Adding strictly correlated electrons to 6 sites of a triangular lattice

A finite lattice model has any number of electrons, at most one per site. Along two unit vectors at 60°, the sites are A (1,0), B (0,1), C (1,1), D (2,1), E (0,2), F (2,2):

   A
  B C D
   E   F

The Coulomb pair energy 100/r is rounded to w = 100, 58, 50, 38 at squared distances r² = 1, 3, 4, 7. For 0 ≤ x ≤ 0.9 the mean occupations are ρ = A x, B x, C 0.4, D 0.7, E 0.1 + x, F 0.9. A plan is a mixture of configurations (lists of occupied sites) with these means, and V(x) is the least mean repulsion of any plan.

The pair energies are
    B   C   D   E   F
A 100 100  58  58  38
B     100  50 100  38
C         100 100  58
D              58 100
E                  50

Lower bounds. For a potential u on the sites, let c be the least of repulsion minus summed u over the 64 configurations. Averaging over a plan gives V(x) ≥ c + Σ u_i ρ_i(x), a line of slope u_A + u_B + u_E. Each u below is optimal at the stated x, and a configuration that attains c is in brackets.
1. At x = 0, u = (96, 88, 150, 192, 108, 150) has c = 196 − 438 = −242 (ADF) and Σuρ = 340.2 + 292x, so V ≥ 98.2 + 292x.
2. At x = 0.9, u = (296, 338, 380, 288, 308, 226) has c = 742 − 1548 = −806 (ABCEF) and Σuρ = 587.8 + 942x, so V ≥ −218.2 + 942x.
3. Lines 1 and 2 cross at x ≈ 0.49, where u = (166, 200, 250, 242, 208, 188) has c = 362 − 804 = −442 (ADEF) and Σuρ = 459.4 + 574x, so V ≥ 17.4 + 574x.
4. Lines 1 and 3 cross at x ≈ 0.29, where u = (138, 130, 200, 200, 150, 172) has c = 196 − 510 = −314 (ACF) and Σuρ = 389.8 + 418x, so V ≥ 75.8 + 418x.
5. Lines 2 and 3 cross at x ≈ 0.64, where u = (254, 288, 316, 274, 266, 226) has c = 650 − 1308 = −658 (ABDEF) and Σuρ = 548.2 + 808x, so V ≥ −109.8 + 808x.
6. Lines 1 and 4 cross at x ≈ 0.18, where u = (124, 116, 186, 200, 136, 158) has c = 174 − 460 = −286 (ADE) and Σuρ = 370.2 + 376x, so V ≥ 84.2 + 376x.
7. Lines 3 and 4 cross at x ≈ 0.37, where u = (162, 162, 232, 224, 174, 188) has c = 196 − 582 = −386 (ACF) and Σuρ = 436.2 + 498x, so V ≥ 50.2 + 498x.
8. Lines 3 and 5 cross at x ≈ 0.54, where u = (224, 258, 292, 250, 242, 196) has c = 424 − 974 = −550 (ABDE) and Σuρ = 492.4 + 724x, so V ≥ −57.6 + 724x.
9. Lines 2 and 5 cross at x ≈ 0.81, where u = (276, 318, 360, 288, 288, 226) has c = 434 − 1180 = −746 (ABCF) and Σuρ = 577.8 + 882x, so V ≥ −168.2 + 882x.
10. Lines 4 and 7 cross at x = 0.32, where u = (154, 146, 216, 216, 166, 188) has c = 196 − 558 = −362 (ACF) and Σuρ = 423.4 + 466x, so V ≥ 61.4 + 466x.
11. Lines 3 and 7 cross at x ≈ 0.43, where u = (162, 176, 246, 238, 188, 188) has c = 362 − 776 = −414 (ADEF) and Σuρ = 453 + 526x, so V ≥ 39 + 526x.
12. Lines 5 and 8 cross at x ≈ 0.62, where u = (230, 264, 292, 250, 242, 202) has c = 424 − 986 = −562 (ABDE) and Σuρ = 497.8 + 736x, so V ≥ −64.2 + 736x.
13. Lines 5 and 9 cross at x ≈ 0.79, where u = (254, 296, 316, 266, 266, 226) has c = 434 − 1092 = −658 (ABCF) and Σuρ = 542.6 + 816x, so V ≥ −115.4 + 816x.

Upper bounds. At both ends, and wherever the highest line changes, a plan attains it:
x = 0: 0.5 DF + 0.3 CF + 0.1 CD + 0.1 DEF costs 0.5·100 + 0.3·58 + 0.1·100 + 0.1·208 = 98.2.
Lines 1 and 6, x = 14/84 = 1/6: 0.3 CF + 4/15 DEF + 1/6 ADF + 1/6 BDF + 0.1 CD costs 0.3·58 + (4/15)·208 + (1/6)·196 + (1/6)·188 + 0.1·100 = 2203/15.
Lines 6 and 4, x = 8.4/42 = 0.2: 0.3 CF + 0.2 BDF + 0.2 DEF + 0.1 ADE + 0.1 ADF + 0.1 CDF costs 0.3·58 + 0.2·188 + 0.2·208 + 0.1·174 + 0.1·196 + 0.1·258 = 159.4.
Lines 4 and 10, x = 14.4/48 = 0.3: 0.3 BDF + 0.3 CEF + 0.2 ADF + 0.1 ADE + 0.1 CDF costs 0.3·188 + 0.3·208 + 0.2·196 + 0.1·174 + 0.1·258 = 201.2.
Lines 10 and 7, x = 11.2/32 = 0.35: 0.35 BDF + 0.2 CEF + 0.15 ADEF + 0.1 ACF + 0.1 ADE + 0.1 CDF costs 0.35·188 + 0.2·208 + 0.15·362 + 0.1·196 + 0.1·174 + 0.1·258 = 224.5.
Lines 7 and 11, x = 11.2/28 = 0.4: 0.3 ADEF + 0.2 BCF + 0.2 BDF + 0.1 ADE + 0.1 CDF + 0.1 CEF costs 0.3·362 + 0.2·196 + 0.2·188 + 0.1·174 + 0.1·258 + 0.1·208 = 249.4.
Lines 11 and 3, x = 21.6/48 = 0.45: 0.45 ADEF + 0.3 BCF + 0.15 BDF + 0.1 CDE costs 0.45·362 + 0.3·196 + 0.15·188 + 0.1·258 = 275.7.
Lines 3 and 8, x = 75/150 = 0.5: 0.5 ADEF + 0.3 BCF + 0.1 BCD + 0.1 BDEF costs 0.5·362 + 0.3·196 + 0.1·250 + 0.1·396 = 304.4.
Lines 8 and 12, x = 6.6/12 = 0.55: 0.4 ADEF + 0.25 BCF + 0.1 ABDE + 0.1 BCDF + 0.1 BDEF + 0.05 ACEF costs 0.4·362 + 0.25·196 + 0.1·424 + 0.1·446 + 0.1·396 + 0.05·404 = 340.6.
Lines 12 and 5, x = 45.6/72 = 19/30: 0.3 ACEF + 4/15 BDEF + 1/6 ABDF + 0.1 ABDE + 0.1 BCDF + 1/15 ADEF costs 0.3·404 + (4/15)·396 + (1/6)·384 + 0.1·424 + 0.1·446 + (1/15)·362 = 6029/15.
Lines 5 and 13, x = 5.6/8 = 0.7: 0.3 ACEF + 0.2 ABDEF + 0.2 BDEF + 0.1 ABDE + 0.1 ABDF + 0.1 BCDF costs 0.3·404 + 0.2·650 + 0.2·396 + 0.1·424 + 0.1·384 + 0.1·446 = 455.8.
Lines 13 and 9, x = 52.8/66 = 0.8: 0.5 ABDEF + 0.2 ACEF + 0.1 ABDE + 0.1 BCDF + 0.1 BCEF costs 0.5·650 + 0.2·404 + 0.1·424 + 0.1·446 + 0.1·446 = 537.4.
Lines 9 and 2, x = 50/60 = 5/6: 0.6 ABDEF + 1/6 ACEF + 0.1 BCDE + 1/15 ABCF + 1/15 BCEF costs 0.6·650 + (1/6)·404 + 0.1·508 + (1/15)·434 + (1/15)·446 = 566.8.
x = 0.9: 0.6 ABDEF + 0.2 ABCEF + 0.1 ACEF + 0.1 BCDE costs 0.6·650 + 0.2·742 + 0.1·404 + 0.1·508 = 629.6.
Mixing neighbouring plans attains it in between, so V is exact throughout. Its greatest sag below its end-to-end chord is 89.02, and relative to that the largest gap was 63% with 2 lines, 25% with 3 or 4, 7.3% with 5 to 7, 1.6% with 8, 1.1% with 9, 0.99% with 10, 0.96% with 11 and 0.80% with 12.

At a kink two potentials are optimal, so their difference stops a combination of counts n from fluctuating:
x | slope | in every optimal plan
1/6 | 292 → 376 | 9n(C) + 7n(ABE) + 2n(DF) = 11, and also n(ABCE) = 1
0.2 | 376 → 418 | n(ABCEF) = 2
0.3 | 418 → 466 | n(ABCDEF) = 3
0.35 | 466 → 498 | 2n(BC) + n(ADE) = 3
0.4 | 498 → 526 | n(BCDE) = 2
0.45 | 526 → 574 | 6n(B) + 5n(E) + n(ACD) = 7, and also n(BE) = 1
0.5 | 574 → 724 | 29n(AB) + 21n(C) + 17n(E) + 4n(DF) = 54, and also n(AB) = 1
0.55 | 724 → 736 | n(ABF) = 2
19/30 | 736 → 808 | n(ABCDEF) = 4
0.7 | 808 → 816 | n(B) − n(D) = 0
0.8 | 816 → 882 | 2n(C) + n(ABDE) = 4
5/6 | 882 → 942 | n(ABCE) = 3
For any bias b between 574 and 724, V(x) − bx is least at x = 0.5. Of the slope's overall rise of 650, the kinks where the total number is sharp carry 48 at x = 0.3 (three electrons) and 72 at x = 19/30 (four electrons).